Weighted Anderson clusters for the spin-(½, 3/2, 3/2, ½) Heisenberg chain of linear tetramers

Each cell n ∈ ℤ has spins aₙ, bₙ, cₙ and dₙ of lengths ½, 3/2, 3/2 and ½ (ħ = 1), and

H = Σₙ [aₙ·bₙ + cₙ·dₙ + 0.75 bₙ·cₙ + 2 dₙ·aₙ₊₁].

Bound the ground-state energy per cell, e, by sharing each coupling among its copies in a finite cluster, equally and then optimally.

Gaps and percentage ranges come from the printed, rounded bounds, and the ranges are rounded outwards (lower ends down, upper ends up).

If the translates of K add up to H, then e is at least K's lowest level. All bounds are verified and rounded outwards. On the consecutive sites b₁, c₁, d₁, a₂, b₂ (written b₁…b₂), equal shares give

K = a₂·b₂ + c₁·d₁ + (3/4) b₁·c₁ + 2 d₁·a₂.

The lowest sectors of K begin at −4.976 for total spin ½ (8 multiplets), −5.3513 for 3/2 (13), −4.272 for 5/2 (12) and −2.535 for 7/2 (8). So e ≥ −5.352.

On a₁…b₂, equal shares give

K = (1/2) (a₁·b₁ + a₂·b₂) + c₁·d₁ + (3/4) b₁·c₁ + 2 d₁·a₂.

The lowest sectors of K begin at −4.522 for total spin 0 (8 multiplets), −5.3603 for 1 (21), −5.005 for 2 (25) and −3.977 for 3 (20). So e ≥ −5.361.

The lowest multiplet has ⟨a₁·b₁⟩ = −1.15 and ⟨a₂·b₂⟩ = −0.92. To first order, moving part of a positive coupling to a copy with a higher mean raises the level. Optimizing and rounding gives

K = 0.25 a₁·b₁ + 0.75 a₂·b₂ + c₁·d₁ + 0.75 b₁·c₁ + 2 d₁·a₂.

The lowest sectors of K begin at −4.690 for total spin 0, −5.32302 for 1, −5.057 for 2 and −4.026 for 3. So e ≥ −5.324. This cluster's −5.322 in the table below uses the shares before rounding.

Matrix-product states of bond dimension χ give e ≤ −4.925 (χ = 2), −5.174 (χ = 4), −5.215 (χ = 8) and −5.216 (χ = 16 to 48). For 9 of the 19 clusters tried, picked by their results, the table has the lower bound with equal shares, that level's total spin, and the bound with optimized shares. A gap is the distance to −5.216 as a fraction of |e| ≈ 5.216.

cluster | spins | states | equal shares | total spin | gap | optimized | gap | time
a₁…a₂ | 5 | 128 | −5.565 | ½ | 6.7% | −5.565 | 6.7% | 0.02 s
d₁…d₂ | 5 | 128 | −5.565 | ½ | 6.7% | −5.565 | 6.7% | 0.01 s
b₁…b₂ | 5 | 256 | −5.352 | 3/2 | 2.6% | −5.352 | 2.6% | 0.01 s
c₁…c₂ | 5 | 256 | −5.352 | 3/2 | 2.6% | −5.352 | 2.6% | 0.01 s
a₁…b₂ | 6 | 512 | −5.361 | 1 | 2.8% | −5.322 | 2.0% | 0.04 s
a₁…c₂ | 7 | 2048 | −5.383 | ½ | 3.2% | −5.282 | 1.3% | 0.09 s
a₁…d₂ | 8 | 4096 | −5.526 | 0 | 5.9% | −5.282 | 1.3% | 0.1 s
b₁…b₃ | 9 | 16384 | −5.285 | 3/2 | 1.3% | −5.251 | 0.67% | 0.6 s
d₁…a₄ | 10 | 16384 | −5.337 | 0 | 2.3% | −5.260 | 0.84% | 0.8 s

So −5.251 ≤ e ≤ −5.216. The lower bound comes from the row b₁…b₃, whose shares are listed below. Optimized, a₁…c₂ already beats the −5.285 of nine spins with equal shares. The cluster a₁…a₂, which cuts d₀·a₁ on the left and a₂·b₂ on the right, leaves an optimized gap of 0.349, which is 2.6 times the 0.136 of b₁…b₂, which cuts a₁·b₁ on the left and b₂·c₂ on the right. On a₁…c₂ optimizing gains 0.101. With the rest kept equal, reweighting aₙ·bₙ alone recovers 96% of the unrounded gain; bₙ·cₙ alone, 36% (separate gains need not add up).

On b₁…b₃, the rounded shares below, listed from left to right, prove e ≥ −5.251. At the optimum, some state of the lowest level gives all copies of a term one mean. The means are uncertified.

term | copies' means at equal shares | new shares | common mean at the optimum | trial state
aₙ·bₙ | −0.94, −1.07 | 0.78, 0.22 | −1.002 | −1.026
cₙ·dₙ | −0.91, −1.01 | 0.47, 0.53 | −0.992 | −1.026
bₙ·cₙ | −3.47, −3.27 | 0.14, 0.61 | −3.307 | −3.252
dₙ·aₙ₊₁ | −0.42, −0.37 | 1.25, 0.75 | −0.388 | −0.363

The classical energy is −3.6875, so fluctuations deepen it by 41.4 to 42.4%. Linear spin-wave theory gives −5.0887, above [−5.251, −5.216].

With coupling J on dₙ·aₙ₊₁, the cluster a₁…b₂ has these rounded best shares. The upper bounds use χ ≤ 16.

J | equal-share bound | shares of aₙ·bₙ | e ≥ | e ≤
0.5 | −4.917 | 0.7, 0.3 | −4.915 | −4.895
1 | −5.003 | 0.4, 0.6 | −5.001 | −4.954
3 | −5.893 | 0.1, 0.9 | −5.799 | −5.681
4 | −6.516 | 0, 1 | −6.377 | −6.285